Thermal correlation of the spin-½ XXZ model on the Lieb lattice with two types of bond at T = 12

The infinite Lieb lattice has sites A, B and C in each cell (x,y). With a bare letter meaning cell 0, the bonds of type 1 are the translates of A–B and A–C; those of type 2 are the translates of A–B(−1,0) and A–C(0,−1). Each site has Pauli matrices X, Y, Z, and H is the sum of XᵢXⱼ + YᵢYⱼ + 2 ZᵢZⱼ over bonds of type 1 and (1/2) XᵢXⱼ + (1/2) YᵢYⱼ + ZᵢZⱼ over bonds of type 2. Bound ⟨Z₁Z₂⟩, where spin 1 is on A and spin 2 is on B, in any equilibrium state at temperature T = 12 that has all of H's symmetries.

Bounds are rounded outwards (lower ones down, upper ones up), unless marked "about". Gaps come from the printed numbers.

In equilibrium no local operator a can lower the free energy, which gives the energy–entropy balance ⟨a†[H,a]⟩/T ≥ ⟨a†a⟩ ln(⟨a†a⟩/⟨aa†⟩). The right side is convex, and so at least its tangent (1 + t)⟨a†a⟩ − c⟨aa†⟩ whenever c ≥ eᵗ.

Number the nearby sites 3 = C, 4 = B(−1,0), 5 = C(0,−1), 6 = A(1,0). Then [H, X₁] = −2iZ₁Y₂ + 4iY₁Z₂ − 2iZ₁Y₃ + 4iY₁Z₃ − iZ₁Y₄ + 2iY₁Z₄ − iZ₁Y₅ + 2iY₁Z₅ and [H, Z₁] = −2iY₁X₂ + 2iX₁Y₂ − 2iY₁X₃ + 2iX₁Y₃ − iY₁X₄ + iX₁Y₄ − iY₁X₅ + iX₁Y₅, and so on. Symmetry, with complex conjugation, reduces the averages needed below to m₁ = ⟨Z₁Z₂⟩, m₂ = ⟨X₁X₂⟩, m₃ = ⟨X₁X₄⟩, m₄ = ⟨Z₁Z₄⟩, m₅ = ⟨Z₁Z₆⟩, m₆ = ⟨X₁X₆⟩, m₇ = ⟨Z₂Z₃⟩, m₈ = ⟨Z₂Z₄⟩, m₉ = ⟨Z₂Z₅⟩, m₁₀ = ⟨X₂X₃⟩, m₁₁ = ⟨X₂X₄⟩ and m₁₂ = ⟨X₂X₅⟩. Each inequality is scaled to whole numbers.

For a lower bound:
a = X₂ + iZ₁Y₂ has ⟨a†a⟩ = 2 − 2m₁, ⟨aa†⟩ = 2 + 2m₁ and ⟨a†[H,a]⟩ = 8 − 8m₁ − 12m₂ − 6m₃ − 4m₄ + 4m₅, and with t = 1, c = 11/4 gives 13 + 53m₁ − 6m₂ − 3m₃ − 2m₄ + 2m₅ ≥ 0.
a = X₂ − X₁ − iY₁Z₂ + iZ₁Y₂ has ⟨a†a⟩ = 4 − 4m₁ − 8m₂, ⟨aa†⟩ = 4 + 4m₁ and ⟨a†[H,a]⟩ = 24 − 32m₁ − 56m₂ − 12m₃ − 12m₄ + 4m₅ + 4m₆ + 8m₇ + 4m₈ + 4m₉ + 8m₁₀ + 4m₁₁ + 4m₁₂, and with t = 1, c = 11/4 gives 15 + 49m₁ + 34m₂ − 3m₃ − 3m₄ + m₅ + m₆ + 2m₇ + m₈ + m₉ + 2m₁₀ + m₁₁ + m₁₂ ≥ 0.
The positive operator (1 + Z₂Z₆)(1 − Z₁Z₆) gives 1 − m₁ + m₄ − m₅ ≥ 0.
Added with weights 6, 1, 12, these make 105 + 355m₁ − 2m₂ − 21m₃ − 3m₄ + m₅ + m₆ + 2m₇ + m₈ + m₉ + 2m₁₀ + m₁₁ + m₁₂ ≥ 0. As no m exceeds 1 in size, m₁ ≥ −141/355, about −0.397.

For an upper bound:
a = X₂ − iZ₁Y₂ has ⟨a†a⟩ = 2 + 2m₁, ⟨aa†⟩ = 2 − 2m₁ and ⟨a†[H,a]⟩ = −8 − 8m₁ − 4m₂ − 6m₃ − 4m₄ − 4m₅, and with t = 1/8, c = 17/15 gives −39 − 311m₁ − 20m₂ − 30m₃ − 20m₄ − 20m₅ ≥ 0.
a = X₂ + X₁ − iY₁Z₂ − iZ₁Y₂ has ⟨a†a⟩ = 4 + 4m₁, ⟨aa†⟩ = 4 − 4m₁ + 8m₂ and ⟨a†[H,a]⟩ = −8 − 16m₁ − 8m₂ − 12m₃ − 12m₄ − 4m₅ − 8m₇ − 4m₈ − 4m₉, and with t = 1/2, c = 5/3 gives −42m₁ + 38m₂ − 3m₃ − 3m₄ − m₅ − 2m₇ − m₈ − m₉ ≥ 0.
The positive operator (1 + Z₂Z₆)(1 + Z₁Z₆) gives 1 + m₁ + m₄ + m₅ ≥ 0.
Added with weights 2, 1, 35, these make −43 − 629m₁ − 2m₂ − 63m₃ − 8m₄ − 6m₅ − 2m₇ − m₈ − m₉ ≥ 0. As no m exceeds 1 in size, m₁ ≤ 40/629, about 0.064.

Imposing this for every a on k connected sites, at 12 equally spaced t up to ±0.6875, with stationarity and positive density matrices on k + 1 sites, is a semidefinite program. Gaps are relative to the size of a 14-site cluster's uncertified −0.17.
k | shapes of k sites | unknown averages | m₁ ≥ | m₁ ≤ | gap | time
1 | 2 | 4 | −1.000 | 0.803 | 1061% | 0.1 s
2 | 2 | 14 | −0.268 | −0.108 | 94% | 0.3 s
3 | 5 | 114 | −0.204 | −0.139 | 38% | 4 s

At k = 3, the range is [−0.938, 1.000] without the balance inequalities, [−0.350, −0.138] with only the negative t, [−0.204, −0.120] with only the positive t, and [−0.206, −0.137] with four t up to ±0.5625. Leaving out stationarity changes neither end by as much as 0.001. At other temperatures, with the t spaced to suit, it is [−0.044, −0.040] at T = 48, [−0.092, −0.077] at T = 24, [−0.459, −0.204] at T = 6 and [−0.793, −0.215] at T = 3.